Conserved strings in seven Pauli strings on four qubits

Each site has a spin ½ with Pauli matrices X, Y, Z, and a string is a product of these. Find the lowest eigenvalue E₀, and the next, of
  (a) H = −Z₃ − Y₃ − X₄ − Z₂X₃ + Z₂X₄ + Z₂Z₄ − Z₁Z₂Y₃
  (b) H = Z₃ + Y₃ + X₄ + Z₂X₃ − Z₂X₄ + 2Z₂Z₄ + Z₁Z₂Y₃
  (c) H = −2Z₃ + 2Y₃ + X₄ + Z₂X₃ + Z₂X₄ + Z₂Z₄ − 2Z₁Z₂Y₃
  (d) H = Z₃ − Y₃ + X₄ − Z₂X₃ + 2Z₂X₄ − 2Z₂Z₄ − 2Z₁Z₂Y₃

Lower bounds are rounded down. Percentages come from the rounded numbers as printed.

(a) A sum Σ aP of mutually anticommuting strings squares to Σ a², so it is at least −√(Σ a²). Splitting the terms into such groups,
  −Z₂X₃ − Z₃ − Y₃ ≥ −√(1 + 1 + 1) = −√3
  Z₂X₄ + Z₂Z₄ ≥ −√(1 + 1) = −√2
  −Z₁Z₂Y₃ − X₄ ≥ −2 (term by term)
and E₀ ≥ −2 − √2 − √3 ≥ −5.1463.

The independent strings q₁ = Z₂ and q₂ = Z₁Z₂ commute with each other and with every term, so each can be set to ±1. Since Z₁Z₂Y₃ = q₂·Y₃, Z₂X₄ = q₁·X₄,
  H = −Z₃ + (−1 − q₂)Y₃ − Z₂X₃ + (−1 + q₁)X₄ + Z₂Z₄.
Here Z₃, Y₃ and Z₂X₃ anticommute, and X₄ and Z₂Z₄ anticommute, while the two groups commute. In a sector both groups and their product are traceless, so each gives a square root with either sign.

Each row is a sector. Its lowest level is the constant, if any, minus the length of each vector of coefficients.
q₁ q₂ | coefficients of Z₃, Y₃, Z₂X₃ | coefficients of X₄, Z₂Z₄ | lowest level
+ + | (−1, −2, −1) | (0, 1) | −1 − √6 ≈ −3.449
+ − | (−1, 0, −1) | (0, 1) | −1 − √2 ≈ −2.414
− + | (−1, −2, −1) | (−2, 1) | −√5 − √6 ≈ −4.686
− − | (−1, 0, −1) | (−2, 1) | −√2 − √5 ≈ −3.650

Each choice of the q's and of the roots' signs holds one state. So E₀ = −√5 − √6 ≈ −4.6856, with one state. The next level is −√2 − √5, and the gap is −√2 + √6 ≈ 1.0353. The first bound was 9.8% too low.

(b) Grouping the terms,
  Z₂X₃ + Z₃ + Y₃ ≥ −√(1 + 1 + 1) = −√3
  −Z₂X₄ + 2Z₂Z₄ ≥ −√(1 + 4) = −√5
  Z₁Z₂Y₃ + X₄ ≥ −2 (term by term)
and E₀ ≥ −2 − √3 − √5 ≥ −5.9682.

As before,
  H = Z₃ + (1 + q₂)Y₃ + Z₂X₃ + (1 − q₁)X₄ + 2Z₂Z₄.

q₁ q₂ | coefficients of Z₃, Y₃, Z₂X₃ | coefficients of X₄, Z₂Z₄ | lowest level
+ + | (1, 2, 1) | (0, 2) | −2 − √6 ≈ −4.449
+ − | (1, 0, 1) | (0, 2) | −2 − √2 ≈ −3.414
− + | (1, 2, 1) | (2, 2) | −2√2 − √6 ≈ −5.278
− − | (1, 0, 1) | (2, 2) | −3√2 ≈ −4.243

Each choice of the q's and of the roots' signs holds one state. So E₀ = −2√2 − √6 ≈ −5.2779, with one state. The next level is −2 − √6, and the gap is −2 + 2√2 ≈ 0.8284. The first bound was 13% too low.

(c) Grouping the terms,
  Z₂X₃ − 2Z₃ + 2Y₃ ≥ −√(1 + 4 + 4) = −3
  Z₂X₄ + Z₂Z₄ ≥ −√(1 + 1) = −√2
  −2Z₁Z₂Y₃ + X₄ ≥ −3 (term by term)
and E₀ ≥ −6 − √2 ≥ −7.4143.

As before,
  H = −2Z₃ + (2 − 2q₂)Y₃ + Z₂X₃ + (1 + q₁)X₄ + Z₂Z₄.

q₁ q₂ | coefficients of Z₃, Y₃, Z₂X₃ | coefficients of X₄, Z₂Z₄ | lowest level
+ + | (−2, 0, 1) | (2, 1) | −2√5 ≈ −4.472
+ − | (−2, 4, 1) | (2, 1) | −√5 − √21 ≈ −6.819
− + | (−2, 0, 1) | (0, 1) | −1 − √5 ≈ −3.236
− − | (−2, 4, 1) | (0, 1) | −1 − √21 ≈ −5.583

Each choice of the q's and of the roots' signs holds one state. So E₀ = −√5 − √21 ≈ −6.8186, with one state. The next level is −1 − √21, and the gap is −1 + √5 ≈ 1.2361. The first bound was 8.7% too low.

(d) Grouping the terms,
  −Z₂X₃ + Z₃ − 2Z₁Z₂Y₃ ≥ −√(1 + 1 + 4) = −√6
  2Z₂X₄ − 2Z₂Z₄ ≥ −√(4 + 4) = −2√2
  −Y₃ + X₄ ≥ −2 (term by term)
and E₀ ≥ −2 − 2√2 − √6 ≥ −7.2780.

As before,
  H = Z₃ + (−1 − 2q₂)Y₃ − Z₂X₃ + (1 + 2q₁)X₄ − 2Z₂Z₄.

q₁ q₂ | coefficients of Z₃, Y₃, Z₂X₃ | coefficients of X₄, Z₂Z₄ | lowest level
+ + | (1, −3, −1) | (3, −2) | −√11 − √13 ≈ −6.922
+ − | (1, 1, −1) | (3, −2) | −√3 − √13 ≈ −5.338
− + | (1, −3, −1) | (−1, −2) | −√5 − √11 ≈ −5.553
− − | (1, 1, −1) | (−1, −2) | −√3 − √5 ≈ −3.968

Each choice of the q's and of the roots' signs holds one state. So E₀ = −√11 − √13 ≈ −6.9222, with one state. The next level is −√5 − √11, and the gap is −√5 + √13 ≈ 1.3695. The first bound was 5.1% too low.